Intermediate Hamiltonians for the Yukawa (Debye–Hückel) potential

In the continuum in three dimensions, H = −½∇² + V(r) in atomic units, with V(r) = −e^(−0.2r)/r. Bound the lowest level E with ℓ = 0 and with ℓ = 1, by splitting off a solvable Coulomb Hamiltonian H₀ and projecting the rest on N functions. Errors, in brackets, are relative to the binding energy.

Bounds are rounded outwards (lower ones down, upper ones up), and the Sturmians' κ and Z in the safe direction. Errors come from the printed numbers.

Write H = H₀ + W with W > 0. By Cauchy–Schwarz, W ≥ Σ|i⟩(B⁻¹)ᵢⱼ⟨j| for any N functions, where Bᵢⱼ = ⟨i|1/W|j⟩. Bazley takes H₀'s lowest eigenstates, so the levels are bounded below by those of an N×N matrix, but capped at the first level of H₀ that is left out. Ritz's upper bound uses ⟨i|W|j⟩ in place of B⁻¹. Integrals and eigenvalues are enclosed in interval arithmetic, and errors are measured from the middle of a validated node count's interval. The tables give that matrix's lowest eigenvalue, the cap, and the resulting bounds.

For ℓ = 0, −0.32680852 < E < −0.32680851, and the next level is between −0.012108 and −0.012107. The base potential −1/r leaves W = 1/r − e^(−0.2r)/r. H₀'s levels begin −0.5, −1/8 and −1/18, and its first two reduced radial functions are r e^(−r) and (1 − r/2)r e^(−r/2). In the first, ⟨1/W⟩ ≈ 5.79975, whose inverse 0.172421 replaces ⟨W⟩ = 21/121 ≈ 0.173554. For N = 2, with normalized functions, B ≈ [[5.7997533, −0.32816014], [−0.32816014, 8.6707208]] and B⁻¹ ≈ [[0.1727911, 0.006539614], [0.006539614, 0.1155782]].
N | matrix's lowest | cap | lower | Ritz | lower, next level
1 | −0.327579 | −1/8 | −0.32758 (0.24%) | −0.32644 (0.11%) | −0.125 (932%)
2 | −0.327343 | −1/18 | −0.32735 (0.17%) | −0.32664 (0.052%) | −0.0556 (359%)
3 | −0.327294 | −1/32 | −0.32730 (0.15%) | −0.32667 (0.042%) | −0.0313 (159%)
4 | −0.327276 | −0.02 | −0.32728 (0.14%) | −0.32668 (0.039%) | −0.0200 (65%)
6 | −0.327262 | −1/98 | −0.32727 (0.14%) | −0.32669 (0.036%) | −0.01226 (1.3%)

Bound Coulomb states are not complete, but the Sturmians Sₙ, which are r e^(−κr) times Laguerre polynomials orthonormal in the weight 1/r, are. With a base −Z/r, they make H₀ + ½κ² diagonal, with entries κ(n + 1) − Z for n = 0, 1, …. Projecting W on Sₙ/r then proves E ≥ −½κ² if that diagonal plus B⁻¹ is positive, and no omitted entry is negative. Any Z ≥ 1 keeps W positive, and Z is taken about as large as the omitted entries allow. The Ritz column uses its own κ, at which −½κ² is its result. For N = 1, κ = 0.8096 and Z = 1.61 give the entries −0.8004 and 0.0092, and B⁻¹ ≈ 0.800402 lifts the first to 2.0×10⁻⁶. For N = 2, κ = 0.808505 and Z = 2.4 give the entries −1.591495, −0.78299 and 0.025515. Then B ≈ [[0.62543806, 0.045003996], [0.045003996, 0.57920157]], and the sum [[0.01637392, −0.1249315], [−0.1249315, 0.9532318]] has determinant 2.6×10⁻⁷.
N | κ | Z | lower | Sturmian Ritz | time
1 | 0.8096 | 1.61 | −0.32773 (0.28%) | −0.309 (5.4%) | 60 ms
2 | 0.808505 | 2.4 | −0.326841 (0.0099%) | −0.32594 (0.27%) | 0.1 s
3 | 0.8084674 | 3.2 | −0.3268098 (0.00039%) | −0.326767 (0.013%) | 0.2 s
From below, two Sturmians beat the best result with six bound states.

For ℓ = 1, −0.0041017 < E < −0.0041016. With the base −1/r, H₀'s levels begin −1/8, −1/18 and −1/32, and its first two reduced radial functions are r²e^(−r/2) and (1 − r/6)r²e^(−r/3). In the first, ⟨1/W⟩ ≈ 7.98275, whose inverse 0.125270 replaces ⟨W⟩ = 671/5184 ≈ 0.129437. For N = 2, with normalized functions, B ≈ [[7.982753669, −1.270568410], [−1.270568410, 13.84205127]] and B⁻¹ ≈ [[0.127127356, 0.0116690799], [0.0116690799, 0.0733147381]].
N | matrix's lowest | cap | lower | Ritz
1 | 0.000270 | −1/18 | −0.0556 (1260%) | 0.00444 (208%)
2 | −0.004101514 | −1/32 | −0.0313 (663%) | −0.00391 (4.7%)
3 | −0.0041591 | −0.02 | −0.0200 (388%) | −0.00396 (3.5%)
4 | −0.0041659 | −1/72 | −0.01389 (239%) | −0.00399 (2.7%)
6 | −0.0041664 | −1/128 | −0.00782 (91%) | −0.004008 (2.3%)
The cap sets the lower bound on E at N = 1, 2, 3, 4 and 6.

With Sturmians, the entries are κ(n + 2) − Z. For N = 1, κ = 0.334 and Z = 1 give the entries −0.332 and 0.002, and B⁻¹ ≈ 0.585100 lifts the first to 0.25. For N = 2, κ = 0.25 and Z = 1 give the entries −0.5, −0.25 and 0. Then B ≈ [[1.45772, 0.362088], [0.362088, 1.50298]], and the sum [[0.229667, −0.175787], [−0.175787, 0.457694]] has determinant 0.074.
N | κ | Z | lower | Sturmian Ritz | time
1 | 0.334 | 1 | −0.0558 (1260%) | none found | 40 ms
2 | 0.25 | 1 | −0.0313 (663%) | none found | 90 ms
3 | 0.2 | 1 | −0.0200 (388%) | none found | 0.2 s
4 | 0.1667 | 1 | −0.01390 (239%) | none found | 0.3 s
6 | 0.125 | 1 | −0.00782 (91%) | none found | 0.5 s
From below, these Sturmians don't beat the best result with six bound states.